Extinction rate of a population with one-way infection, pair annihilation and death by isolation

Each site of an infinite chain is empty (0) or holds a particle (1). Strings of adjacent sites change as follows:
1 → 0 at rate 1
10 → 11 at rate 1
11 → 00 at rate 1.5
010 → 000 at rate 0.5
Bound the gap α above the empty state: the supremum of the rates at which the mean particle number decays exponentially from every finite start.

Bounds are rounded outwards (lower ones down, upper ones up). Percentages come from the printed bounds.

Let [w] count the occurrences of a pattern w, with * for any site, and let a prime denote the expected rate of change. Empty sites can be eliminated, as in [10] = [1] − [11]. Then
[1]′ = −0.5[1] − 3[11] − 0.5[111]
[11]′ = [1] − 4.5[11] + [1*1] − 4[111]
[1*1]′ = [11] − 3[1*1] − 3[111] + [1**1] − [1*11] − 2[11*1] − [1111]
[111]′ = [11] + [1*1] − 8[111] + [1*11] − 4[1111]

Lower bounds. These equations need not close. It is enough to find a combination F, at least a multiple of the particle number, with F′ ≤ −γF in every finite configuration; then α ≥ γ.
- F = [1] has F′ = −0.5[1] − 3[11] − 0.5[111]. On the configurations 1, 11, 101, 111, 1001, 1011, 1101, 1111, −F′/F is 0.50, 2.00, 0.50, 2.67, 0.50, 1.50, 1.50, 3.00. In general −F′ − 0.5F = 3[11] + 0.5[111] ≥ 0, so α ≥ 0.5.
- F = 15[1] − 8[11] = 7[1] + 8[01] has F′ = −15.5[1] − 9[11] − 8[1*1] + 24.5[111]. On the configurations 1, 11, 101, 111, 1001, 1011, 1101, 1111, −F′/F is 1.03, 1.82, 1.30, 1.66, 1.03, 1.72, 1.72, 1.56. In general −F′ − 1.03F = 0.05[1] + 0.74[11] + 16.5[011] + 8[101] ≥ 0, so α ≥ 1.03.
- F = 30[1] − 25[11] − [1*1] + 11[111] = 15[1] + 4[01] + [001] + 10[010] has F′ = −40[1] + 32.5[11] − 11[1*1] − [1**1] + 12[1*11] + 2[11*1] − 43[1111]. On the configurations 1, 11, 101, 111, 1001, 1011, 1101, 1111, −F′/F is 1.33, 1.36, 1.54, 1.32, 1.35, 1.37, 1.52, 1.76. In general −F′ − 1.32F = 0.4[010] + 0.32[101] + [0101] + 1.3[0110] + [1001] + 11[1010] + 28.7[1111] ≥ 0, so α ≥ 1.32.

Upper bounds. Ending the process once its particles span more than 3 sites only speeds the decay. The shapes 1, 11, 101, 111 then have the generator G = [[−2.5,1,0,0], [2,−4.5,0,1], [3,0,−5,1], [3,2,1,−7]]. The vector f = (33, 34, 38, 37) has −Gf = (48.5, 50, 54, 54) ≤ 1.48f, so α ≤ 1.48. Widths 2, 4, 6, 9, 12 with f optimized give 1.77, 1.392, 1.3585, 1.35463, 1.35450 (the last in 4 s).

An F with F′ ≥ −γF likewise gives α ≤ γ. Linear programs over the patterns up to each length, verified in integers, give:
length | α ≥ | α ≤ | seconds
1 | 0.500 | 4.00 | 0.2
2 | 1.04 | 2.14 | 0.2
3 | 1.337 | 1.57 | 0.2
4 | 1.3514 | 1.401 | 0.2
5 | 1.35428 | 1.368 | 0.4
6 | 1.35446 | 1.3585 | 0.7
8 | 1.35449 | 1.35488 | 12

So 1.35449 ≤ α ≤ 1.35450, a width of under 0.001% of the upper bound. Counts of single sites reach 37% of the upper bound.